A strict-correlation bound on the ground state of three electrons hopping on 8 sites of a simple cubic lattice

A finite lattice model has three spin-polarized electrons, at most one per site. The sites are A (1,0,0), B (1,0,1), C (2,0,1), D (0,1,1), E (1,1,1), F (1,0,2), G (2,0,2), H (1,0,3). The Coulomb pair energy 36/r is rounded to w = 36, 25, 21, 18, 16, 15, 12 at squared distances r² = 1, 2, 3, 4, 5, 6, 9. A uniform field, adding 2 per unit of the first coordinate, gives the rounded site energies v = A 2, B 2, C 4, D 0, E 2, F 2, G 4, H 2. With n_i counting the particles on site i, the Hamiltonian is Ĥ = T + Σ v_i n_i + W, where W is the total repulsion and T hops with amplitude −t = −3 along the bonds AB, BC, BE, BF, CG, DE, FG, FH. E₀ is its lowest eigenvalue.

Bounds are rounded outwards (lower ones down, upper ones up). Gaps come from the printed numbers.

The pair energies are
   B  C  D  E  F  G  H
A 36 25 21 25 18 16 12
B    36 25 36 36 25 18
C       16 25 25 36 16
D          36 21 15 15
E             25 21 16
F                36 36
G                   25

Upper bounds. Without hopping, the best configuration (list of occupied sites) is ADH, with repulsion 21 + 12 + 15 = 48 and site energy 4, so E₀ ≤ 52. A trial vector from diagonalizing 56 states gives E₀ ≤ 48.780, with ⟨n⟩ = A 0.60, B 0.11, C 0.26, D 0.91, E 0.09, F 0.05, G 0.03, H 0.95. Gaps are relative to the 3.220 that hopping gains.

Lower bounds. For any potential u, Ĥ = (T + Σ (v_i + u_i) n_i) + (W − Σ u_i n_i). The first part describes free fermions, and is at least the sum of its lowest filled levels, which are rounded down here. The second is classical, and is at least its minimum over the 56 configurations.
1. Take u = 0. The filled levels sum to −4.862 − 2.151 − 0.210 = −7.223. The classical minimum is 47, at CDH. So E₀ ≥ 39.777 (gap 280%).
2. Take u = −v, which leaves bare hopping. The filled levels sum to −7.215 − 3.688 − 2.019 = −12.922. The classical minimum is 48 + 4 = 52, at ADH. So E₀ ≥ 39.078 (gap 301%).
3. Take the mean field of the trial occupations, Σ_{j≠i} w_ij ⟨n_j⟩, rounded and shifted: u = (14, 46, 22, 8, 44, 47, 32, 0). The filled levels sum to 1.807 + 7.763 + 15.707 = 25.277. The classical minimum is 82 − 123 = −41, at EFG. So E₀ ≥ −15.723 (gap 2003%).
4. Maximize over u, which is Kohn–Sham theory with the strictly correlated functional, and round: u = (1, 11, 0, 3, 8, 13, 5, 1). The filled levels sum to 0.749 + 1.913 + 2.348 = 5.010. The classical minimum is 60 − 17 = 43, at ADF (tied with ADG, ADH, AEH, BDH and CDH). So E₀ ≥ 48.010 (gap 24%).

Before u is rounded, mixtures of the free ground states and of the classical minima share one density, A 0.44, B 0.14, C 0.42, D 0.86, E 0.14, F 0.08, G 0.10, H 0.82 (uncertified). The determinant of the filled levels is itself a trial state, with energy at most 50.5. The gap of 0.770 has two sources: the trial vector lies 0.410 above step 4's sum of levels and 0.360 above its classical minimum. Eight of the vector's likeliest configurations are
configuration | repulsion W | Σu | W − Σu above its minimum | probability
ADH | 21 + 12 + 15 = 48 | 5 | 0 | 0.494
CDH | 16 + 16 + 15 = 47 | 4 | 0 | 0.233
BDH | 25 + 18 + 15 = 58 | 15 | 0 | 0.103
AEH | 25 + 12 + 16 = 53 | 10 | 0 | 0.066
ADF | 21 + 18 + 21 = 60 | 17 | 0 | 0.031
DGH | 15 + 15 + 25 = 55 | 9 | 3 | 0.022
CEH | 25 + 16 + 16 = 57 | 9 | 5 | 0.014
CDF | 16 + 25 + 21 = 62 | 16 | 3 | 0.0086

Changing the hopping, with u optimized anew and each gap relative to that hopping's gain:
t | E₀ ≥, with u = 0 | E₀ ≥, best u | E₀ ≤ | gap
1 | 47.7 | 51.6593 | 51.6669 | 2.3%
2 | 43.8 | 50.389 | 50.600 | 15%
3 | 39.7 | 48.010 | 48.780 | 24%
8 | 18.6 | 31.12 | 33.81 | 15%
20 | −32.8 | −17.43 | −13.11 | 6.6%
80 | −291.1 | −273.36 | −268.12 | 1.6%